Gap of a frustration-free condensate with 2 modes

N bosons with annihilators a, b have the Hamiltonian H/N, where H = B₁†B₁ + 2B₂†B₂ + 3B₃†B₃ and
B₁ = a² − 2ab
B₂ = a² − 4b²
B₃ = ab − 2b²
Bound the least nonzero level Δ as N → ∞.

All bounds are rounded outwards (lower ones down, upper ones up). The percentage width comes from the printed bounds.

H is a sum of positive terms hᵢⱼ, one for each pair of particles. On monomials in the creation operators it acts by differentiation, and is an integer matrix. Two particles: H = [[6,−2,−16], [−4,7,−12], [−16,−6,88]] on a²,ab,b². So a pair term has norm at most 91.735.

Upper bounds. A condensate φ on which every B vanishes has zero energy. Move one boson to an eigenvector of the weighted sum of ∇B∇Bᵀ/|φ|². That state is an eigenstate of H/N up to an error of order 1/√N, so each nonzero eigenvalue x is at least Δ. For example, by amplitudes a:b,
2:1 has [[39,−78], [−78,156]]/5, x(x − 39) = 0, so Δ ≤ 39.

Lower bounds. H² sums products of pair terms that coincide (≥ 0), share one particle (T) or are disjoint (R ≥ 0). If T + tR ≥ κH for n particles and some fixed t, averaging over the n-subsets of N particles gives T + tR(n − 3)/(N − 3) ≥ κH(N − 2)/(n − 2). For large N the left side is at most H², so Δ ≥ κ/(n − 2). For n = 3, κ is the least generalized eigenvalue away from the zero mode. On the class of connected states on which H acts:
a³,a²b,ab²,b³: H = [[18,−4,−16,0], [−12,20,−16,−48], [−48,−16,102,−36], [0,−16,−12,264]], T = [[240,−36,−376,768], [−108,914,−248,−8616], [−1128,−248,3530,−9180], [768,−2872,−3060,46680]], 14κ³ − 3083κ² + 110459κ − 828580 = 0, κ = 10.35
So Δ ≥ 10.3.
For n = 4, t = 1, κ is the least generalized eigenvalue away from the zero mode. On the class of connected states on which H acts:
a⁴,a³b,a²b²,ab³,b⁴: H = [[36,−6,−16,0,0], [−24,39,−20,−48,0], [−96,−30,122,−42,−96], [0,−48,−28,285,−72], [0,0,−16,−18,528]], T + R = [[1176,−180,−928,960,1536], [−720,3282,−696,−10272,5376], [−5568,−1044,10844,−10908,−50496], [3840,−10272,−7272,61398,−49392], [1536,1344,−8416,−12348,233184]], κ = 26.68
So Δ ≥ 13.3.

Lower bounds on Δ as n grows. Knabe's version uses only the n-particle gap ε and the pair term's norm, and the other columns are κ/(n − 2):
n | largest matrix | gap ε of H ≥ | Knabe (ε − 91.735)/(n − 2) | t = 0 | t = 1 | t = 100 | seconds
3 | 4 | 23.93 | none | 10.3 | 10.3 | 10.3 | 0.02
4 | 5 | 44.28 | none | 10.6 | 13.3 | 37.4 | 0.01
5 | 6 | 70.39 | none | 10.9 | 16.2 | 38.41 | 0.02
7 | 8 | 139.4 | 9.533 | 11.2 | 21.5 | 38.76 | 0.01
10 | 11 | 275.9 | 23.0 | 11.6 | 27.6 | 38.87 | 0.02
15 | 16 | 494.3 | 30.9 | 12.0 | 32.3 | 38.929 | 0.02
25 | 26 | 890.6 | 34.7 | 12.3 | 35.3 | 38.962 | 0.02

So 38.962 ≤ Δ ≤ 39, a width of 0.097% of the upper bound. A worst state (uncertified) at n = 25, t = 100 has mean composition 78:22%, against 80:20% for the best condensate above.